Interstitial ordering on the sodalite net, with a hard core, V₅, V₆ and V₇

The infinite sodalite net has sites (2,1,0), (1,2,0), (2,0,1), (0,2,1), (1,0,2), (0,1,2), repeated with periods (2,2,2), (2,−2,2) and (−2,2,2), with metric R² = x² + y² + z². Each site has an occupation n = 0 or 1, and H = Σ V nᵢnⱼ, counting each pair once, with couplings labelled by symmetry class. No two particles may form a pair of class 1, 2, 3 or 4. The particles model guest atoms in the tetrahedral holes of a bcc metal, ignoring any lower symmetry of the host.

class | R² | example | pairs per site
1 | 2 | (2,1,0) to (1,2,0) | 2
2 | 4 | (2,−1,0) to (2,1,0) | 1
3 | 6 | (1,2,0) to (2,0,1) | 4
4 | 8 | (2,1,0) to (0,1,2) | 2
5 | 10 | (−2,1,0) to (1,2,0) | 4
6 | 12 | (1,2,0) to (−1,0,2) | 4
7 | 14 | (1,2,0) to (−2,0,1) | 8

Bound the least energy per site E₀ at each filling θ from 0 to close packing, for (V₅, V₆, V₇) = (8, 5, 2), (20, 10, −19), (6, 2, 1) and (8, 6, 5).

With spatial averages θ = ⟨n⟩ and P = ⟨nᵢnⱼ⟩, the energy per site is E = 4V₅P₅ + 4V₆P₆ + 8V₇P₇. An inequality that holds in every state of a small cluster can be averaged over all the cluster's symmetry images. That makes it a linear constraint on these moments in any configuration, periodic or not. Below, a, b, c, … are the values on a cluster's sites, in order, and brackets give the classes of their pairs. Coexisting domains of two structures attain the chord between their points (θ, E). Kanamori's method proves a chord to be E₀ by writing E minus the chord as a sum of nonnegative terms.

For (8, 5, 2), E = 32P₅ + 20P₆ + 16P₇. A search of periodic cells suggests these structures, with moments (θ, P₅, P₆, P₇):
I: the empty lattice; (0, 0, 0, 0); E = 0
II: particles only at (2,1,0), with periods (4,0,0), (0,4,0), (0,0,4) (12-site cell); (1/12, 0, 0, 0); E = 0
III: particles only at (1,2,−4), (2,0,−1), (0,1,2), (2,0,5), with periods (4,0,0), (0,4,0), (0,0,12) (36-site cell); (1/9, 0, 0, 1/36); E = 4/9
IV: particles only at (0,3,−2), (2,0,−1), (−1,−2,0), (5,2,0), (2,4,1), (0,1,2), with periods (4,4,4), (4,−4,4), (−4,4,4) (48-site cell); (1/8, 0, 0, 1/16); E = 1
V: particles only at (1,0,2), with periods (2,2,2), (2,−2,2), (−2,2,2) (6-site cell); (1/6, 0, 1/6, 0); E = 10/3

Chord I–II is exact, as E = 32P₅ + 20P₆ + 16P₇ ≥ 0.
On the 16-site cluster a (2,0,−1), b (0,2,−1), c (2,−1,0), d (2,1,0), e (−1,2,0), f (1,2,0), g (3,2,0), k (2,3,0), l (2,0,1), m (0,2,1), o (0,−1,2), p (−1,0,2), r (1,0,2), s (3,0,2), t (0,1,2), u (0,3,2), add these lines, whose means follow the arrows:
  −(a + b + c + d + e + f + g + k + l + m + r + t) → −12θ
  ak + ar + as + bg + bt + bu + cf + cg + de + ek + gm + kl + os + pu → 14P₅
  am + bl + ct + du + er + fs + gr + kt → 8P₆
  ae + ao + at + bc + bp + br + cm + el + gt + gu + kr + ks → 12P₇
  ck + eg − (ou + ps) → 0, in a further class 8′, with R² = 16
  ce − su → 0, in a further class 9′, with R² = 18
Over 173 allowed states the least sum is −1, so L₁ = 1 − 12θ + 14P₅ + 8P₆ + 12P₇ ≥ 0.
Chord II–III is exact, as E − (16θ − 4/3) = (4/3)L₁ + (40/3)P₅ + (28/3)P₆ ≥ 0.
On the 10-site cluster a (2,0,−1), b (2,−1,0), c (2,1,0), d (1,2,0), e (3,2,0), f (2,0,1), g (0,2,1), k (1,0,2), l (3,0,2), m (0,1,2) [ab, ac, ad, ae, af, bc, bf, bk, bl, cd, ce, cf, cg, ck, cl, cm, de, df, dg, dk, dm, ef, el, fg, fk, fl, fm, gk, gm, kl, km excluded; ak, al, bd, be, eg, lm in class 5; ag, bm, dl, ek in 6; am, bg, em, gl in 7], the integer N = a+b+c+d+e+f+g+k+l+m has ⟨N⟩ = 10θ and ⟨N²⟩ = 10θ + 12P₅ + 8P₆ + 8P₇, so (N−1)(N−2) ≥ 0 gives L₂ = 1 − 10θ + 6P₅ + 4P₆ + 4P₇ ≥ 0.
Chord III–IV is exact, as E − (40θ − 4) = 4L₂ + 8P₅ + 4P₆ ≥ 0.
On a (2,0,−1), b (2,−1,0), c (2,1,0), d (1,2,0), e (3,2,0), f (2,0,1), g (1,0,2), k (3,0,2) [ab, ac, ad, ae, af, bc, bf, bg, bk, cd, ce, cf, cg, ck, de, df, dg, ef, ek, fg, fk, gk excluded; ag, ak, bd, be in 5; dk, eg in 6], N = a+b+c+d+e+f+g+k has ⟨N⟩ = 8θ and ⟨N²⟩ = 8θ + 8P₅ + 4P₆, so (N−1)(N−2) ≥ 0 gives L₃ = 1 − 8θ + 4P₅ + 2P₆ ≥ 0.
Chord IV–V is exact, as E − (56θ − 6) = 4L₂ + 2L₃ ≥ 0.
On the regular hexagon a (2,1,0), b (1,2,0), c (2,0,1), d (0,2,1), e (1,0,2), f (0,1,2) [all pairs excluded], only one particle fits, so L₄ = 1 − 6θ ≥ 0.
Also 1/6 − θ = (1/6)L₄, so V is close-packed.

So at chemical potential μ the ground state has θ = 1/12 for 0 < μ < 16, θ = 1/9 for 16 < μ < 40 and θ = 1/8 for 40 < μ < 56. A linear program at fixed θ also bounds E₀, starting from the range that the one-site moment leaves each term alone (Fréchet's inequalities). The table gives its bound at the θ of II, III, IV and V as larger clusters are admitted, and the worst gap there, relative to |E| = 10/3 of V.

θ | 1/12 | 1/9 | 1/8 | 1/6 | gap
each term alone (Fréchet) | 0 | 0 | 0 | 0 | 100%
plus L on ≤ 6 sites | 0 | 0 | 0 | 0 | 100%
plus L on ≤ 8 sites | 0 | 0 | 0 | 8/3 | 30%
plus L on ≤ 10 sites | 0 | 4/9 | 1 | 10/3 | 0
plus L on ≤ 16 sites | 0 | 4/9 | 1 | 10/3 | 0

For (20, 10, −19), E = 80P₅ + 40P₆ − 152P₇. The candidates are:
I: θ = 0, E = 0
IV: θ = 1/8, E = −19/2
VI: particles only where 3x + z ≡ 3 mod 8 (12-site cell); (1/6, 1/24, 1/12, 1/24); E = 1/3

On (2,−1,0), (2,1,0), (−1,0,2) [ab excluded; ac, bc in 7], (a+b−c)(a+b−c−1) ≥ 0 gives L₅ = θ − 2P₇ ≥ 0.
Chord I–IV is exact, as E + 76θ = 76L₅ + 80P₅ + 40P₆ ≥ 0.
On a (−1,0,−2), b (1,0,−2), c (−2,0,−1), d (2,0,−1), e (−1,−2,0), f (1,−2,0), g (−2,−1,0), k (2,−1,0), l (−2,1,0), m (2,1,0), o (−1,2,0), p (1,2,0), r (−2,0,1), s (2,0,1), t (−1,0,2), u (1,0,2), add:
  −(a + b + e + f + o + p + t + u) → −8θ
  ar + bs + ct + du + el + fm + go + kp − (ad + bc + ek + fg + lp + mo + ru + st) → 0, in class 5
  −(ak + am + bg + bl + cf + cp + de + do + es + fr + gu + kt + lu + mt + os + pr) → −16P₇
  2(at + bu + eo + fp) − 2(cd + gk + lm + rs) → 0, in a further class 8, with R² = 16
Over 191 allowed states the least sum is −2, so L₆ = 1 − 4θ − 8P₇ ≥ 0.
Chord IV–VI is exact, as E − (236θ − 39) = 20L₃ + 19L₆ ≥ 0.
So θ = 1/8 for −76 < μ < 236.

For (6, 2, 1), E = 24P₅ + 8P₆ + 8P₇. The candidates are:
I: θ = 0, E = 0
II: θ = 1/12, E = 0
III: θ = 1/9, E = 2/9
V: θ = 1/6, E = 4/3

Chord I–II is exact, as E = 24P₅ + 8P₆ + 8P₇ ≥ 0.
Chord II–III is exact, as E − (8θ − 2/3) = (2/3)L₁ + (44/3)P₅ + (8/3)P₆ ≥ 0.
Chord III–V is exact, as E − (20θ − 2) = 2L₂ + 12P₅ ≥ 0.
So θ = 1/12 for 0 < μ < 8 and θ = 1/9 for 8 < μ < 20.

For (8, 6, 5), E = 32P₅ + 24P₆ + 40P₇. The candidates are:
I: θ = 0, E = 0
II: θ = 1/12, E = 0
VII: particles only at (1,2,−4), (0,2,−1), (0,1,2), (0,2,5), with periods (4,0,0), (0,4,0), (0,0,12) (36-site cell); (1/9, 1/36, 0, 0); E = 8/9
V: θ = 1/6, E = 4

Chord I–II is exact, as E = 32P₅ + 24P₆ + 40P₇ ≥ 0.
On a (2,0,−1), b (0,2,−1), c (2,−1,0), d (2,1,0), e (−1,2,0), f (1,2,0), g (3,2,0), k (2,3,0), l (2,0,1), m (0,2,1), o (0,−1,2), p (−1,0,2), r (1,0,2), s (3,0,2), t (0,1,2), u (0,3,2), v (2,0,3), w (0,2,3), add:
  −(a + b + c + e + g + k + o + p + s + u + v + w) − 2(d + f + l + m + r + t) → −24θ
  ak + ar + as + bg + bt + bu + cf + cg + cv + de + dv + ek + ew + fw + gm + kl + lp + mo + os + ow + pu + pv + ru + st → 24P₅
  am + bl + ct + do + du + er + fp + fs + gr + kt + lw + mv → 12P₆
  ae + ao + at + bc + bp + br + cm + cp + dp + dw + el + eo + fo + fv + gt + gu + gv + kr + ks + kw + lu + ms + sw + uv → 24P₇
Over 301 allowed states the least sum is −2, so L₇ = 1 − 12θ + 12P₅ + 6P₆ + 12P₇ ≥ 0.
Chord II–VII is exact, as E − (32θ − 8/3) = (8/3)L₇ + 8P₆ + 8P₇ ≥ 0.
On a (0,−1,−2), b (1,0,−2), c (3,0,−2), d (0,1,−2), e (0,−2,−1), f (2,0,−1), g (0,2,−1), k (1,−2,0), l (3,−2,0), m (2,−1,0), o (2,1,0), p (1,2,0), r (3,2,0), s (0,−2,1), t (2,0,1), u (0,2,1), v (0,−1,2), w (1,0,2), β (3,0,2), γ (0,1,2), add:
  −(c + l + r + β) − 3(a + d + e + g + s + u + v + γ) − 5(b + k + p + w) − 8(f + m + o + t) → −80θ
  5(bt + fw + ko + mp) + ac + ag + as + cd + ct + de + du + el + ev + fβ + gr + gγ + lo + ls + mr + ru + sγ + uv + vβ + βγ → 40P₅
  3(ao + dm + et + fs + fu + gt + mγ + ov) + bl + br + ck + cp + kβ + lw + pβ + rw → 32P₆
  3(at + dt + eo + fv + fγ + gm + mu + os) + 2(al + ap + bs + bu + ce + cg + dk + dr + ew + gw + kγ + lv + pv + rγ + sβ + uβ) → 56P₇
  2(bw + kp) − 2(cβ + lr) → 0, in class 8
Over 565 allowed states the least sum is −8, so L₈ = 1 − 10θ + 5P₅ + 4P₆ + 7P₇ ≥ 0.
On the sites of L₈, add:
  −2(c + l + r + β) − 3(a + d + e + g + s + u + v + γ) − 5(b + k + p + w) − 8(f + m + o + t) → −84θ
  5(bt + fw + ko + mp) + 2(ac + cd + ct + el + fβ + gr + lo + ls + mr + ru + vβ + βγ) + ag + as + de + du + ev + gγ + sγ + uv → 52P₅
  3(ao + dm + et + fs + fu + gt + mγ + ov) + 2(bl + br + ck + cp + kβ + lw + pβ + rw) → 40P₆
  3(at + dt + eo + fv + fγ + gm + mu + os) + 2(al + ap + bs + bu + ce + cg + dk + dr + ew + gw + kγ + lv + pv + rγ + sβ + uβ) → 56P₇
  2(bw + kp) − 2(cβ + lr) → 0, in class 8
Over 565 allowed states the least sum is −8, so L₉ = 2 − 21θ + 13P₅ + 10P₆ + 14P₇ ≥ 0.
Chord VII–V is not proved: E − (56θ − 60/11) = (4/11)L₇ + (40/11)L₈ + (8/11)L₉ ≥ 0 falls 4/33 short, at moments (17/132, 1/44, 1/33, 1/132) for which no structure was found.
So θ = 1/12 for 0 < μ < 32. This leaves out the structures next to an unproved chord. At θ = 1/6 the linear program's bound, with Fréchet's inequalities always kept, drops from 4 to 11/3 without L₈. No other single L matters there.

The searches whose results were kept took 0.3 s, with candidate clusters and inequalities already listed.